Anticommuting sets for six Majorana fermions with eight couplings

The γᵢ are Hermitian, with γᵢγⱼ + γⱼγᵢ = 2δᵢⱼ, and act on 8 states, of both fermion parities. A string is a Hermitian product such as iγ₁γ₂, and squares to 1. Enclose the lowest eigenvalue E₀ of
  (a) H = −2iγ₁γ₆ + 3iγ₄γ₆ + 2γ₁γ₂γ₃γ₄ + γ₁γ₂γ₃γ₅ − 3γ₁γ₂γ₄γ₆ − 2γ₁γ₂γ₅γ₆ − γ₂γ₃γ₄γ₆ − 2γ₂γ₄γ₅γ₆
  (b) H = iγ₁γ₆ − iγ₄γ₆ − γ₁γ₂γ₃γ₄ + γ₁γ₂γ₃γ₅ − γ₁γ₂γ₄γ₆ − γ₁γ₂γ₅γ₆ + γ₂γ₃γ₄γ₆ + γ₂γ₄γ₅γ₆

Bounds are rounded outwards (lower ones down, upper ones up). Percentages come from the rounded numbers as printed.

(a) Giving each term its own lowest eigenvalue, E₀ ≥ −16. These terms anticommute:
  iγ₁γ₆ with iγ₄γ₆, γ₁γ₂γ₃γ₄, γ₁γ₂γ₃γ₅, γ₂γ₃γ₄γ₆, γ₂γ₄γ₅γ₆
  iγ₄γ₆ with γ₁γ₂γ₃γ₄, γ₁γ₂γ₅γ₆
  γ₁γ₂γ₃γ₄ with γ₁γ₂γ₃γ₅, γ₁γ₂γ₄γ₆, γ₂γ₃γ₄γ₆
  γ₁γ₂γ₃γ₅ with γ₁γ₂γ₅γ₆
  γ₁γ₂γ₄γ₆ with γ₁γ₂γ₅γ₆, γ₂γ₃γ₄γ₆, γ₂γ₄γ₅γ₆
  γ₁γ₂γ₅γ₆ with γ₂γ₄γ₅γ₆
  γ₂γ₃γ₄γ₆ with γ₂γ₄γ₅γ₆
A sum Σ aP of mutually anticommuting strings squares to Σ a², so it is at least −√(Σ a²). Splitting the terms into such groups,
  2γ₁γ₂γ₃γ₄ − 2iγ₁γ₆ + 3iγ₄γ₆ ≥ −√(4 + 4 + 9) = −√17
  γ₁γ₂γ₃γ₅ − 2γ₁γ₂γ₅γ₆ ≥ −√(1 + 4) = −√5
  −3γ₁γ₂γ₄γ₆ − γ₂γ₃γ₄γ₆ − 2γ₂γ₄γ₅γ₆ ≥ −√(9 + 1 + 4) = −√14
and E₀ ≥ −√5 − √14 − √17 ≥ −10.1009.

Putting a = ⟨P⟩ gives Σ⟨P⟩² ≤ 1 on any such set. These inequalities can be added with weights, even where the sets overlap. The weighted sets
  3 × {iγ₁γ₆, γ₁γ₂γ₃γ₄, γ₁γ₂γ₃γ₅}
  8 × {iγ₁γ₆, iγ₄γ₆, γ₁γ₂γ₃γ₄}
  1 × {iγ₄γ₆, γ₁γ₂γ₅γ₆}
  4 × {γ₁γ₂γ₄γ₆, γ₂γ₃γ₄γ₆, γ₂γ₄γ₅γ₆}
  7 × {γ₁γ₂γ₄γ₆, γ₁γ₂γ₅γ₆, γ₂γ₄γ₅γ₆}
add up to 11⟨iγ₁γ₆⟩² + 9⟨iγ₄γ₆⟩² + 11⟨γ₁γ₂γ₃γ₄⟩² + 3⟨γ₁γ₂γ₃γ₅⟩² + 11⟨γ₁γ₂γ₄γ₆⟩² + 8⟨γ₁γ₂γ₅γ₆⟩² + 4⟨γ₂γ₃γ₄γ₆⟩² + 11⟨γ₂γ₄γ₅γ₆⟩² ≤ 23. By Cauchy–Schwarz, with each squared coupling divided by its coefficient in that sum,
  ⟨H⟩² ≤ 23·(4/11 + 9/9 + 4/11 + 1/3 + 9/11 + 4/8 + 1/4 + 4/11) = 12121/132,
so E₀ ≥ −9.5826.

For an upper bound, start from the state with iγ₁γ₂ = iγ₃γ₅ = 1, iγ₄γ₆ = −1. With c = cos θ and s = sin θ, U = exp(iθG/2) has U†PU = cP + i·sPG if P anticommutes with G. Apply U in turn for
  G = iγ₁γ₅, c₁ = 4/5, s₁ = 3/5
  G = iγ₁γ₄, c₂ = 15/17, s₂ = 8/17
Only products of the fixed strings have nonzero means in the starting state, so ⟨iγ₁γ₆⟩ = s₂ = 8/17, ⟨iγ₄γ₆⟩ = ⟨γ₁γ₂γ₃γ₅⟩ = −c₂ = −15/17, ⟨γ₁γ₂γ₃γ₄⟩ = ⟨γ₂γ₃γ₄γ₆⟩ = 0, ⟨γ₁γ₂γ₄γ₆⟩ = c₁ = 4/5, ⟨γ₁γ₂γ₅γ₆⟩ = s₁s₂ = 24/85, ⟨γ₂γ₄γ₅γ₆⟩ = s₁c₂ = 9/17. This gives ⟨H⟩ = −2·(8/17) + 3·(−15/17) − 15/17 − 3·(4/5) − 2·(24/85) − 2·(9/17) = −722/85 ≤ −8.4941.

Hence −9.5826 ≤ E₀ ≤ −8.4941, a gap of 13% of the trial energy's depth below the spectrum's mean (at 0). Numerically (uncertified) E₀ ≈ −8.8443, so the lower bound has 68% of the slack. In the numerical ground state the sets have Σ⟨P⟩² ≈ 0.98, 0.98, 0.69, 0.92, 0.95. Equality in the bound would need, among other things, ⟨γ₁γ₂γ₅γ₆⟩ ≈ 0.60, ⟨γ₁γ₂γ₃γ₄⟩ ≈ −0.44 and ⟨γ₂γ₃γ₄γ₆⟩ ≈ 0.60, where that state has 0.29, −0.25 and 0.24.

(b) Term by term, E₀ ≥ −8. Grouping the terms,
  −γ₁γ₂γ₃γ₄ + γ₁γ₂γ₃γ₅ + iγ₁γ₆ ≥ −√(1 + 1 + 1) = −√3
  −iγ₄γ₆ − γ₁γ₂γ₅γ₆ ≥ −√(1 + 1) = −√2
  −γ₁γ₂γ₄γ₆ + γ₂γ₃γ₄γ₆ + γ₂γ₄γ₅γ₆ ≥ −√(1 + 1 + 1) = −√3
and E₀ ≥ −√2 − 2√3 ≥ −4.8784.

The weighted sets
  2 × {iγ₁γ₆, γ₁γ₂γ₃γ₄, γ₁γ₂γ₃γ₅}
  1 × {iγ₁γ₆, iγ₄γ₆, γ₁γ₂γ₃γ₄}
  1 × {iγ₄γ₆, γ₁γ₂γ₅γ₆}
  2 × {γ₁γ₂γ₄γ₆, γ₂γ₃γ₄γ₆, γ₂γ₄γ₅γ₆}
  1 × {γ₁γ₂γ₄γ₆, γ₁γ₂γ₅γ₆, γ₂γ₄γ₅γ₆}
add up to 3⟨iγ₁γ₆⟩² + 2⟨iγ₄γ₆⟩² + 3⟨γ₁γ₂γ₃γ₄⟩² + 2⟨γ₁γ₂γ₃γ₅⟩² + 3⟨γ₁γ₂γ₄γ₆⟩² + 2⟨γ₁γ₂γ₅γ₆⟩² + 2⟨γ₂γ₃γ₄γ₆⟩² + 3⟨γ₂γ₄γ₅γ₆⟩² ≤ 7. By Cauchy–Schwarz,
  ⟨H⟩² ≤ 7·(1/3 + 1/2 + 1/3 + 1/2 + 1/3 + 1/2 + 1/2 + 1/3) = 70/3,
so E₀ ≥ −4.8305.

For an upper bound, start from the state with iγ₁γ₂ = iγ₃γ₅ = −1, iγ₄γ₆ = 1. Apply U in turn for
  G = iγ₄γ₅, c₁ = 4/5, s₁ = 3/5
  G = iγ₁γ₄, c₂ = 4/5, s₂ = 3/5
  G = iγ₁γ₃, c₃ = 12/13, s₃ = 5/13
Then ⟨iγ₁γ₆⟩ = −c₁s₂c₃ = −144/325, ⟨iγ₄γ₆⟩ = c₁c₂ = 16/25, ⟨γ₁γ₂γ₃γ₄⟩ = s₁ = 3/5, ⟨γ₁γ₂γ₃γ₅⟩ = −c₁c₂ = −16/25, ⟨γ₁γ₂γ₄γ₆⟩ = c₁c₃ = 48/65, ⟨γ₁γ₂γ₅γ₆⟩ = s₁c₂c₃ = 144/325, ⟨γ₂γ₃γ₄γ₆⟩ = −c₁s₃ = −4/13, ⟨γ₂γ₄γ₅γ₆⟩ = −s₁s₂ = −9/25. This gives ⟨H⟩ = −144/325 − 16/25 − 3/5 − 16/25 − 48/65 − 144/325 − 4/13 − 9/25 = −1356/325 ≤ −4.1723.

Hence −4.8305 ≤ E₀ ≤ −4.1723, a gap of 16% of the trial energy's depth below the spectrum's mean (at 0). Numerically E₀ ≈ −4.3264, so the lower bound has 77% of the slack. In the ground state the sets have Σ⟨P⟩² ≈ 0.94, 0.94, 0.76, 0.87, 0.78. Equality in the bound would need, among other things, ⟨γ₁γ₂γ₅γ₆⟩ ≈ 0.72, ⟨γ₂γ₃γ₄γ₆⟩ ≈ −0.72 and ⟨iγ₁γ₆⟩ ≈ −0.48, where that state has 0.39, −0.50 and −0.28.